The mixture A₄B₂C in a two-dimensional trap, with Gaussian forces

Four bosons A of mass 4, two bosons B of mass 1 and one particle C of mass 6 move in ℝ², each with p²/2m + ½mx² (ħ = ω = 1). A pair at distance r has V = 0 for AA, V = 0.5 exp(−r²/2.25) for AB, V = 0.5 exp(−r²/2.25) for AC, V = 0 for BB and V = −1.5 exp(−r²/2.25) for BC. E is the ground-state energy.

Bounds, including those on the pairs' levels, are rounded outwards (lower ones down, upper ones up). The gap and percentages come from the printed numbers.

The total mass is 16 + 2 + 6 = 24. Post's identity makes H − 1 a sum of pair terms ½wp² + ½kr² + V, with k = mm′/24 and w = (m + m′)²/(24mm′). Bazley's projection certifies their levels.
pair | number | k | w | √(wk) | first order | level ≥
AA | 6 | 2/3 | 1/6 | 0.3333 | 0.3333 + 0 | 0.3333
AB | 8 | 1/6 | 25/96 | 0.2083 | 0.2083 + 0.3214 | 0.4873
AC | 4 | 1 | 25/144 | 0.4167 | 0.4167 + 0.4219 | 0.8325
BB | 1 | 1/24 | 1/6 | 0.08333 | 0.0833 + 0 | 0.0833
BC | 2 | 1/4 | 49/144 | 0.2917 | 0.2917 − 0.9878 | −0.8284
So E ≥ 1 + 6 × 0.3333 + 8 × 0.4873 + 4 × 0.8325 + 0.0833 − 2 × 0.8284 = 8.6547.

The internal kinetic energy of A₄ and B₂ can be reshared, since any normalized mix of pᵢ − P/N, pⱼ − P′/N′ and two species' relative momentum is conjugate to r, with P and P′ their total momenta. A share s from N bosons of total mass M gives like pairs w = 4s/M, and n unlike pairs √w = Σ√(s(N − 1)²/Mn) + √((M + M′)²/24MM′n). A gives 0.771 (was 2/3) to AA, 0.027 (was 1/12) to AB and 0.202 (was 1/4) to AC; B gives 0.149 (was 2/3) to AB, 0.067 (was 1/12) to BB and 0.784 (was 1/4) to BC (0.49 s to optimize).
pair | w, rounded down | √(wk) | first order | level ≥
AA | 0.771 × 1/4 ≥ 0.19275 | 0.35847 | 0.3585 + 0 | 0.3584
AB | [√(0.027 × 9/128) + √(0.149 × 1/16) + √(27/512)]² ≥ 0.13668 | 0.1509 | 0.1509 + 0.3565 | 0.4552
AC | [√(0.202 × 9/64) + √(121/2304)]² ≥ 0.15817 | 0.3977 | 0.3977 + 0.4249 | 0.8167
BB | 0.067 × 2 ≥ 0.13400 | 0.07472 | 0.0747 + 0 | 0.0747
BC | [√(0.784 × 1/4) + √(1/9)]² ≥ 0.60225 | 0.3880 | 0.3880 − 0.8877 | −0.6326
Now E ≥ 1 + 6 × 0.3584 + 8 × 0.4552 + 4 × 0.8167 + 0.0747 − 2 × 0.6326 = 8.8683.

From above take exp(−½Σar²), with a = 0.68 for AA, 0.071 for AB, 0.81 for AC, 0.055 for BB and 0.57 for BC. A pair has ⟨r²⟩ = R and ⟨exp(−r²/2.25)⟩ = (1 + R/2.25)^(−1), where R is its resistance in a network of conductances a. Modes within A have stiffness 4 × 0.68 + 2 × 0.071 + 1 × 0.81 = 3.672 and within B have stiffness 4 × 0.071 + 2 × 0.055 + 1 × 0.57 = 0.964. Energies are rounded up.
pair | R | (1/2)a(1/m + 1/m′) | (1/2)kR | ⟨V⟩ | all such pairs
AA | 2/3.672 ≈ 0.5447 | 0.1700 | 0.1816 | 0 | 2.1096
AB | (3/4)/3.672 + (1/2)/0.964 + 1/1.4113 ≈ 1.4315 | 0.0444 | 0.1193 | 0.3056 | 3.7544
AC | (3/4)/3.672 + 1/3.6191 ≈ 0.48056 | 0.1688 | 0.2403 | 0.4121 | 3.2848
BB | 2/0.964 ≈ 2.075 | 0.0550 | 0.0433 | 0 | 0.0983
BC | (1/2)/0.964 + 1/1.6233 ≈ 1.1347 | 0.3325 | 0.1419 | −0.9971 | −1.0454
With the centre of mass, E ≤ 9.2017.

So 8.8683 ≤ E ≤ 9.2017. The gap 0.3334 is 5.5% of the trial state's Σ|⟨V⟩| = 6.09, and resharing closed 39% of Post's. Gaussians of the unrounded widths overshoot the reshared levels by totals of 0.0009 for AA, 0.1395 for AB, 0.0011 for AC, 0.0009 for BB and 0.0855 for BC, leaving 0.1055 for the trial state's extra kinetic energy and rounding. Repulsion wins, as E is above the free 7.

Changing only AB gives:
V for AB | A's share to AB | Post | reshared | upper
−0.5 exp(−r²/2.25) | 0.192 | 3.635 | 3.709 | 3.777
0.25 exp(−r²/2.25) | 0.047 | 7.632 | 7.782 | 7.939
exp(−r²/2.25) | 0.045 | 10.073 | 10.244 | 11.458